Anticommutation bounds for Ising bonds with mixed axes in a field on a sawtooth chain of 3 triangles

With Pauli matrices X, Y, Z on 7 sites, H is the sum of
XᵢXⱼ on i–j = 1–3, 3–5, 5–7
3ZᵢZⱼ on i–j = 1–2, 2–3, 3–4, 4–5, 5–6, 6–7
−2Zᵢ on every site
Bound its lowest eigenvalue E₀.

Bounds, including those on the stars' eigenvalues, are rounded outwards (lower ones down, upper ones up). Percentages come from the printed bounds.

The 16 terms alone give E₀ ≥ −3×1 − 6×3 − 7×2 = −35. If strings P anticommute in pairs, (Σ cP)² = Σ c². Split H into such groups, and add up their minima:
  X₁X₃ + 3Z₁Z₂ ≥ −√10
  X₃X₅ + 3Z₂Z₃ ≥ −√10
  X₅X₇ + 3Z₆Z₇ ≥ −√10
  the 10 terms left, one by one, ≥ −23
So E₀ ≥ −3×√10 − 3×3 − 7×2 ≥ −32.487.

Halving some terms between two groups does better:
  0.5X₁X₃ + 3Z₁Z₂ ≥ −√9.25
  0.5X₁X₃ + 3Z₂Z₃ ≥ −√9.25
  0.5X₃X₅ + 3Z₃Z₄ ≥ −√9.25
  0.5X₃X₅ + 3Z₄Z₅ ≥ −√9.25
  0.5X₅X₇ + 3Z₅Z₆ ≥ −√9.25
  0.5X₅X₇ + 3Z₆Z₇ ≥ −√9.25
  the 7 terms left, one by one, ≥ −14
So E₀ ≥ −6×√9.25 − 7×2 ≥ −32.249.

Or split H into stars, each with the field on a site and half of each of its bonds. Their lowest eigenvalues are at least −3.536 for {1,7}, −5 for {2,4,6} and −5.1 for {3,5}, so E₀ ≥ −32.272.

From above, take a stabilizer state with Z₁ = Z₃ = Z₅ = Z₇ = +1 and Z₁Z₂ = Z₃Z₄ = Z₅Z₆ = −1. Then Z₂Z₃ = Z₁Z₂·Z₁·Z₃ = −1, Z₄Z₅ = Z₃Z₄·Z₃·Z₅ = −1, Z₆Z₇ = Z₅Z₆·Z₅·Z₇ = −1, Z₂ = Z₁Z₂·Z₁ = −1 (frustrated), Z₄ = Z₃Z₄·Z₃ = −1 (frustrated) and Z₆ = Z₅Z₆·Z₅ = −1 (frustrated). The other 3 terms average 0, as each anticommutes with one of these (X₁X₃ with Z₁, X₃X₅ with Z₃, X₅X₇ with Z₅). So E₀ ≤ −6×3 − 4×2 + 3×2 = −20.

Diagonalization certifies −20.10824 ≤ E₀ ≤ −20.10823. Relative to that upper bound, the groups are 60% off, the stars 60% and the stabilizer state 0.54%. A moment bound minimizes ⟨H⟩ requiring only ⟨O†O⟩ ≥ 0, for O in the span of 1 and:
  the 21 single Paulis (24 moments after symmetry): E₀ ≥ −22.550, 12% off
  the 16 terms, knowing only which anticommute (Lovász): E₀ ≥ −32.173, 60% off
  the terms, with their true products (51 moments): E₀ ≥ −20.190, 0.41% off
  + all strings on a site or bond (131 moments): E₀ ≥ −20.10824, <0.001% off
  + products of touching terms (153 moments): E₀ ≥ −20.10824, <0.001% off
  + products of any two terms (247 moments, 0.3 s): E₀ ≥ −20.10824, <0.001% off

Uncertified means of each type of term:
term | Lovász | last relaxation | a ground state
XX | −0.115 | −0.072 | −0.072
ZZ | −0.993 | −0.996 | −0.996
Z | 0.996 | 0.141 | 0.141